12 particles with the Yukawa repulsion exp(−5r)/r in a periodic 3D cell

12 identical classical particles lie in a periodic cell of volume 12, which is a cube. They and their images interact by v(r) = exp(−5r)/r. Enclose e₀, the least value of the energy per particle e.

Bounds, including those on the frustration, are rounded outwards (lower ones down, upper ones up). Gaps come from the printed bounds.

The edges are 2.289, 2.289, 2.289, and the wave exp(2πik·x) with indices (n₁ n₂ n₃) has k² = q/5.241, where q = n₁² + n₂² + n₃². Take Ewald's split v = s + w with s = ∫ exp(−τr²) exp(−6.25/τ) dτ/√(πτ) over τ > π, and let a hat denote the Fourier transform. Then e = b + ½ Σ s(r) + ½ Σ m ŵ(k). The first sum is over a particle's partners and images, averaged over particles, and the second over k ≠ 0, with m = |Σ exp(2πik·x)|²/144. The constant is b = [ŵ(0) − w(0)]/2 = 0.012788. Both sums are nonnegative, so e₀ ≥ 0.01278.

A Bravais lattice fits if its reciprocal basis has integer indices with determinant ±12. The best found are:
basis | q | first three r (partners) | ½ Σ s | ½ Σ m ŵ | e, at most
(1 −1 −2) (1 2 1) (2 −1 1) | 6, 6, 6 | 0.991 (2), 1.079 (2), 1.129 (4) | 0.00614 | 0.00295 | 0.02188
(1 0 2) (1 −2 −1) (1 2 −1) | 5, 6, 6 | 1.027 (4), 1.079 (2), 1.145 (2) | 0.00640 | 0.00315 | 0.02234
(1 0 2) (1 −2 0) (2 0 −2) | 5, 5, 8 | 0.935 (2), 1.145 (8), 1.322 (2) | 0.007404 | 0.003422 | 0.02362
(1 0 2) (1 2 0) (2 −1 −1) | 5, 5, 6 | 0.935 (2), 1.045 (4), 1.322 (2) | 0.008270 | 0.003683 | 0.02475
The best of 304 numerical descents is lower by 0.00027. A particle's nearest partners average 8 at 1.07 and 4 at 1.28, and its verified energy gives e₀ ≤ 0.02161.

Following Delsarte and Yudin, move a function g(x) = Σ g_k cos(2πk·x)/12 from the first sum to the second. Both stay nonnegative if g lies below s summed over images and g_k ≥ −ŵ(k), and the bound rises by [g₀ − g(0)]/2. Linear programs find g, and Taylor bounds on boxes prove the inequality. Gaps are relative to the 0.00882 between b and the upper bound. Unused waves have g_k = 0, so their ½ Σ m ŵ is dropped, which is listed for the best trial on the same scale. The relaxed (dual) optimum can give an unused wave an impossible m ≤ −0.002, and the first with k² < 5.5 is named.
q up to | waves | lower bound | gap | dropped | violated | seconds
1 | 6 | 0.01409 | 85% | 33% | m(1 1 0) = −0.22 | 0.1
3 | 26 | 0.01744 | 47% | 33% | m(2 0 0) = −0.35 | 0.2
6 | 80 | 0.02017 | 16% | 2.7% | m(3 1 1) = −0.21 | 0.1
12 | 178 | 0.02112 | 5.6% | under 0.1% | m(3 2 0) = −0.10 | 0.3
19 | 364 | 0.02126 | 4.0% | under 0.1% | m(4 2 0) = −0.064 | 0.7
25 | 514 | 0.02127 | 3.9% | under 0.1% | m(5 1 0) = −0.050 | 1.2
So 0.02127 ≤ e₀ ≤ 0.02161.

Some waves of the best certificate, with m averaged over those related by symmetry (uncertified; 0 means zero within the solvers' tolerance):
indices | number | q | k | ŵ | ŵ + g_k | m, relaxed | m, trial
(1 0 0) | 6 | 1 | 0.437 | 0.0290 | 0.0406 | 0 | 0
(1 1 0) | 12 | 2 | 0.618 | 0.0129 | 0.0164 | 0 | 0
(1 1 1) | 8 | 3 | 0.757 | 0.00598 | 0.00586 | 0 | 0
(2 0 0) | 6 | 4 | 0.874 | 0.00284 | 0.00152 | 0 | 0
(2 1 0) | 24 | 5 | 0.977 | 0.00137 | 0 | 0.019 | 0
(2 1 1) | 24 | 6 | 1.070 | 0.000672 | 0 | 0.27 | 0.33
(2 2 0) | 12 | 8 | 1.235 | 0.000167 | 0 | 0.20 | 0.11
(2 2 1) | 24 | 9 | 1.310 | 8.41×10⁻⁵ | 0 | 0.086 | 0
(3 0 0) | 6 | 9 | 1.310 | 8.41×10⁻⁵ | 0 | 0.26 | 0
(4 2 0) | 24 | 20 | 1.953 | 6.09×10⁻⁸ | 2.0×10⁻⁵ | 0 | 0.44
Over all waves, and from unrounded values, the trial's ½ Σ (ŵ + g_k) m is 46% of the gap, with 32% from (4 2 0), and its pairs' s − g is the rest.

The infinite fcc crystal has e = 0.020628. This cell provably frustrates it, by between 0.00064 and 0.00099 per particle.